A Delsarte–Yudin test of an eigenspace embedding of the Conway–Smith graph as a ground state of 1/r⁶ on S²⁹

N = 63 classical particles lie on the unit sphere in ℝ³⁰, and r is the chord between two. The energy E sums 1/r⁶ over all 1953 pairs, and E₀ is its minimum. The candidate is the vertices of the Conway–Smith graph, which is distance-regular with intersection array {10, 6, 4, 1; 1, 2, 6, 10}, projected on the eigenspace −2 of its adjacency matrix and normalized.

Bounds are rounded outwards (lower ones down, upper ones up). Unlike other decimals, differences from a bound (also as percentages) use its printed value.

A vertex has 10, 30, 20, 2 others at graph distances 1, 2, 3, 4. The eigenvalue equation for the inner products t_i at distance i reads 10t₁ = −2, 1 + 3t₁ + 6t₂ = −2t₁, 2t₁ + 4t₂ + 4t₃ = −2t₂, 6t₂ + 3t₃ + t₄ = −2t₃, so they are −1/5, 0, 1/10, −1/2. Their squares sum to 21/10 over all vertices, which confirms the dimension 63/(21/10) = 30.

With t = x·y = 1 − r²/2, a pair has f(t) = 1/(2 − 2t)³. The zonal polynomials of S²⁹ are P₁ = t, P₂ = (30t² − 1)/29, P₃ = (32t³ − 3t)/29, P₄ = (1088t⁴ − 192t² + 3)/899, … Decimals are calculated from unrounded values, and then rounded.
t | partners n | f | P₂ | P₃ | P₄
−1/2 | 2 | 1/27 | 13/58 | −5/58 | 23/899
−1/5 | 10 | 125/1728 | 1/145 | 43/3625 | −1837/561875
0 | 30 | 1/8 | −1/29 | 0 | 3/899
1/10 | 20 | 125/729 | −7/290 | −67/7250 | 743/561875
So E/N = ½ Σ n f = 186083/46656. The candidate's structure factors S_k = 1 + Σ n P_k are S₁ = 0, S₂ = 0, S₃ = 552/725, S₄ = 4437/3875, so it's a 2-design. Any configuration's S_k are sums of squares, and for h = Σ c_k P_k,
2E/N = 63c₀ − h(1) + Σ n (f − h) + Σ_(k≥1) c_k S_k.
A bound needs h ≤ f and c₁, c₂, … ≥ 0.

Interpolating f at its own −1/2, −1/2, −1/5, −1/5, 0, 0, 1/10, 1/10 gives Newton coefficients 1/27, 2/27, 565/3888, 5075/23328, 8675/23328, 13175/23328, 867875/944784, 1.4029, and h = 0.15718 + 0.53218 P₁ + 1.1457 P₂ + 1.8913 P₃ + 2.4611 P₄ + 2.467 P₅ + 1.7492 P₆ + 0.76058 P₇. It proves E₀/N ≥ −0.631, and misses the candidate by (c₃S₃ + c₄S₄ + c₅S₅ + c₆S₆ + c₇S₇)/2 ≈ 4.62.

In an ideal 3-design, the 62 partners would have Σt = −1, Σt² = 11/10, Σt³ = −1. Gauss quadrature puts them at the roots of 320t² + 290t − 1, that is at −0.9097, 0.0034, with weights 1.33, 60.67. Let h touch f nearby. The divided differences of f at −6/7, −6/7, 0, 0 are
order 0: 343/17576, 343/17576, 1/8, 1/8
order 1: 7203/228488, 2163/17576, 3/8
order 2: 12201/114244, 2583/8788
order 3: 24941/114244
Newton's products expand as
t + 6/7 = 6/7 + P₁
(t + 6/7)² = 1129/1470 + (12/7) P₁ + (29/30) P₂
(t + 6/7)²t = 2/35 + (1299/1568) P₁ + (58/35) P₂ + (29/32) P₃
So h = 40281/285610 + 0.39547 P₁ + 0.46501 P₂ + 0.19785 P₃. The slack f − h = (49/228488)(t + 6/7)²t²(1707 − 2556t + 1018t²)/(1 − t)³ is nonnegative on [−1, 1). Hence E₀/N ≥ (63c₀ − h(1))/2 = (63 × 40281/285610 − 2635/2197)/2, and
3.842 ≤ E₀/N ≤ 3.989.

These bounds differ by 0.147, which is 16% of the 0.918 saved over random positions. Of the slack, 4.5% comes from t = −1/2, 16.6% from t = −1/5, 27.1% from t = 1/10 and 51.8% from S₃. The candidate is not a ground state: numerical descent reaches a verified E/N ≤ 3.861, which is below the candidate's E/N by 0.127, or 86% of the gap. So 3.842 ≤ E₀/N ≤ 3.861.

Lower degrees give 3.69 (degree 1, contacts at −0.016) and 3.83 (degree 2, contacts at −1, 0.002).